Checking a proposed bound for an Ising model with transverse fields on some sites on a star with five arms

Each site has a spin ½ with Pauli matrices X, Y, Z, and a string is a product of these. A bound on the lowest eigenvalue E₀ is claimed by adding the numbered lines. Is the proof sound, and is the claim true?
  (a) H = Z₁Z₂ + Z₁Z₃ + Z₁Z₄ + 2Z₁Z₅ + Z₁Z₆ − 2X₁ − 2X₃ − 2X₄
    (1) −2X₁ + 2Z₁Z₅ ≥ −2, as when one string is ±1 the rest have mean 0
    (2) Z₁Z₂ ≥ −1
    (3) −2X₃ + Z₁Z₃ ≥ −2, as when one string is ±1 the rest have mean 0
    (4) −2X₄ + Z₁Z₄ ≥ −2, as when one string is ±1 the rest have mean 0
    (5) Z₁Z₆ ≥ −1
    Claim: E₀ ≥ −8
  (b) H = 3Z₁Z₂ + 3Z₁Z₃ + 3Z₁Z₄ + 3Z₁Z₅ + 3Z₁Z₆ − 4X₁ − 4X₃ − 3X₆
    (1) −4X₁ + 3Z₁Z₂ ≥ −5, as these anticommute
    (2) −4X₃ + 3Z₁Z₃ ≥ −5, as these anticommute
    (3) 3Z₁Z₄ ≥ −3
    (4) 3Z₁Z₅ ≥ −3
    (5) −X₆ + 3Z₁Z₆ ≥ −√10, as these anticommute
    Claim: E₀ ≥ −16 − √10
  (c) H = Z₁Z₂ + Z₁Z₃ + Z₁Z₄ + Z₁Z₅ + Z₁Z₆ − 4X₁ − 4X₄ − 2X₆
    (1) −4X₁ + Z₁Z₂ ≥ −√17, as these anticommute
    (2) Z₁Z₃ ≥ −1
    (3) −4X₄ + Z₁Z₄ ≥ −4, as when one string is ±1 the rest have mean 0
    (4) Z₁Z₅ ≥ −1
    (5) −2X₆ + Z₁Z₆ ≥ −2, as when one string is ±1 the rest have mean 0
    Claim: E₀ ≥ −8 − √17

Proved bounds are rounded outwards (lower ones down, upper ones up). Percentages come from the rounded numbers as printed.

(a) Line by line:
(1) (−2X₁ + 2Z₁Z₅)² = 8, so the minimum is −2√2, not −2. It is reached where no one string is ±1.
(2) (Z₁Z₂)² = 1, so the minimum is −1.
(3) (−2X₃ + Z₁Z₃)² = 5, so the minimum is −√5, not −2. It is reached where no one string is ±1.
(4) (−2X₄ + Z₁Z₄)² = 5, so the minimum is −√5, not −2. It is reached where no one string is ±1.
(5) (Z₁Z₆)² = 1, so the minimum is −1.
The left sides add up to H. With lines (1), (3) and (4) corrected, the argument proves only E₀ ≥ −2√2 − 1 − √5 − √5 − 1 = −2 − 2√2 − 2√5 ≥ −9.3006, against the claimed −8.

For an upper bound, take these blocks side by side (unnormalized, with Z = 1 on ↑):
  5|↑↓↓⟩ + |↓↓↓⟩ on sites 1, 5 and 6, with ⟨X₁⟩ = 5/13, ⟨Z₁⟩ = 12/13, ⟨Z₁Z₅⟩ = ⟨Z₁Z₆⟩ = −12/13
  |↓⟩ on site 2, with ⟨Z₂⟩ = −1
  2|↑⟩ + 3|↓⟩ on site 3, with ⟨X₃⟩ = 12/13, ⟨Z₃⟩ = −5/13
  2|↑⟩ + 3|↓⟩ on site 4, with ⟨X₄⟩ = 12/13, ⟨Z₄⟩ = −5/13
A term's mean is the product of its parts' means in the blocks. This gives ⟨H⟩ = (12/13)·(−1) + (12/13)·(−5/13) + (12/13)·(−5/13) + 2·(−12/13) − 12/13 − 2·(5/13) − 2·(12/13) − 2·(12/13) = −1498/169 ≤ −8.8639. That is below the claimed bound, so the claim is false.

Hence −9.3006 ≤ E₀ ≤ −8.8639, a gap of 4.9% of the trial energy's depth below the spectrum's mean (at 0). Numerically (uncertified) E₀ ≈ −8.8865, so the lower bound has 95% of the slack.

(b) Line by line:
(1) (−4X₁ + 3Z₁Z₂)² = 25, so the minimum is −5.
(2) (−4X₃ + 3Z₁Z₃)² = 25, so the minimum is −5.
(3) (3Z₁Z₄)² = 9, so the minimum is −3.
(4) (3Z₁Z₅)² = 9, so the minimum is −3.
(5) (−X₆ + 3Z₁Z₆)² = 10, so the minimum is −√10.
The left sides add up to H − (−2X₆), not to H. With the missing term bounded by its size, the argument proves only E₀ ≥ −5 − 5 − 3 − 3 − √10 − 2 = −18 − √10 ≥ −21.1623, against the claimed −16 − √10 ≈ −19.1623.

For an upper bound, take these blocks side by side:
  6|↑↓⟩ + |↓↓⟩ on sites 1 and 4, with ⟨X₁⟩ = 12/37, ⟨Z₁⟩ = 35/37, ⟨Z₁Z₄⟩ = −35/37
  |↓⟩ on site 2, with ⟨Z₂⟩ = −1
  |↑⟩ + 2|↓⟩ on site 3, with ⟨X₃⟩ = 4/5, ⟨Z₃⟩ = −3/5
  |↓⟩ on site 5, with ⟨Z₅⟩ = −1
  |↑⟩ + 2|↓⟩ on site 6, with ⟨X₆⟩ = 4/5, ⟨Z₆⟩ = −3/5
This gives ⟨H⟩ = 3·(35/37)·(−1) + 3·(35/37)·(−3/5) + 3·(−35/37) + 3·(35/37)·(−1) + 3·(35/37)·(−3/5) − 4·(12/37) − 4·(4/5) − 3·(4/5) = −3481/185 ≤ −18.8162. That does not contradict the claim.

On any set of mutually anticommuting strings P, Σ⟨P⟩² ≤ 1, because the operator Σ⟨P⟩P has the mean Σ⟨P⟩² and squares to that same number. These inequalities can be added with weights. The weighted sets
  4 × {Z₁Z₂, X₁}
  6 × {Z₁Z₃, X₃}
  4 × {Z₁Z₄, X₁}
  4 × {Z₁Z₅, X₁}
  5 × {Z₁Z₆, X₆}
add up to 4⟨Z₁Z₂⟩² + 6⟨Z₁Z₃⟩² + 4⟨Z₁Z₄⟩² + 4⟨Z₁Z₅⟩² + 5⟨Z₁Z₆⟩² + 12⟨X₁⟩² + 6⟨X₃⟩² + 5⟨X₆⟩² ≤ 23. By Cauchy–Schwarz, with each squared coupling divided by its coefficient in that sum,
  ⟨H⟩² ≤ 23·(9/4 + 9/6 + 9/4 + 9/4 + 9/5 + 16/12 + 16/6 + 9/5) = 7291/20,
so E₀ ≥ −19.0932. The claim is true, though its proof was not sound.

Hence −19.0932 ≤ E₀ ≤ −18.8162, a gap of 1.5% of the trial energy's depth below the spectrum's mean (at 0). Numerically E₀ ≈ −18.8868, so the lower bound has 75% of the slack.

(c) Line by line:
(1) (−4X₁ + Z₁Z₂)² = 17, so the minimum is −√17.
(2) (Z₁Z₃)² = 1, so the minimum is −1.
(3) (−4X₄ + Z₁Z₄)² = 17, so the minimum is −√17, not −4. It is reached where no one string is ±1.
(4) (Z₁Z₅)² = 1, so the minimum is −1.
(5) (−2X₆ + Z₁Z₆)² = 5, so the minimum is −√5, not −2. It is reached where no one string is ±1.
The left sides add up to H. With lines (3) and (5) corrected, the argument proves only E₀ ≥ −√17 − 1 − √17 − 1 − √5 = −2 − √5 − 2√17 ≥ −12.4823, against the claimed −8 − √17 ≈ −12.1231.

For an upper bound, take these blocks side by side:
  5|↑↓↑⟩ + 7|↑↓↓⟩ + 3|↓↓↑⟩ + 3|↓↓↓⟩ on sites 1, 5 and 6, with ⟨X₁⟩ = 18/23, ⟨Z₁⟩ = 14/23, ⟨X₆⟩ = 22/23, ⟨Z₁Z₅⟩ = −14/23, ⟨Z₁Z₆⟩ = −6/23
  |↓⟩ on site 2, with ⟨Z₂⟩ = −1
  |↓⟩ on site 3, with ⟨Z₃⟩ = −1
  5|↑⟩ + 6|↓⟩ on site 4, with ⟨X₄⟩ = 60/61, ⟨Z₄⟩ = −11/61
This gives ⟨H⟩ = (14/23)·(−1) + (14/23)·(−1) + (14/23)·(−11/61) − 14/23 − 6/23 − 4·(18/23) − 4·(60/61) − 2·(22/23) ≤ −11.1746. That does not contradict the claim.

The weighted sets
  2 × {Z₁Z₂, X₁}
  2 × {Z₁Z₃, X₁}
  5 × {Z₁Z₄, X₄}
  2 × {Z₁Z₅, X₁}
  3 × {Z₁Z₆, X₆}
add up to 2⟨Z₁Z₂⟩² + 2⟨Z₁Z₃⟩² + 5⟨Z₁Z₄⟩² + 2⟨Z₁Z₅⟩² + 3⟨Z₁Z₆⟩² + 6⟨X₁⟩² + 5⟨X₄⟩² + 3⟨X₆⟩² ≤ 14. By Cauchy–Schwarz,
  ⟨H⟩² ≤ 14·(1/2 + 1/2 + 1/5 + 1/2 + 1/3 + 16/6 + 16/5 + 4/3) = 1939/15,
so E₀ ≥ −11.3696. The claim is true, though its proof was not sound.

Hence −11.3696 ≤ E₀ ≤ −11.1746, a gap of 1.7% of the trial energy's depth below the spectrum's mean (at 0). Numerically E₀ ≈ −11.2150, so the lower bound has 79% of the slack.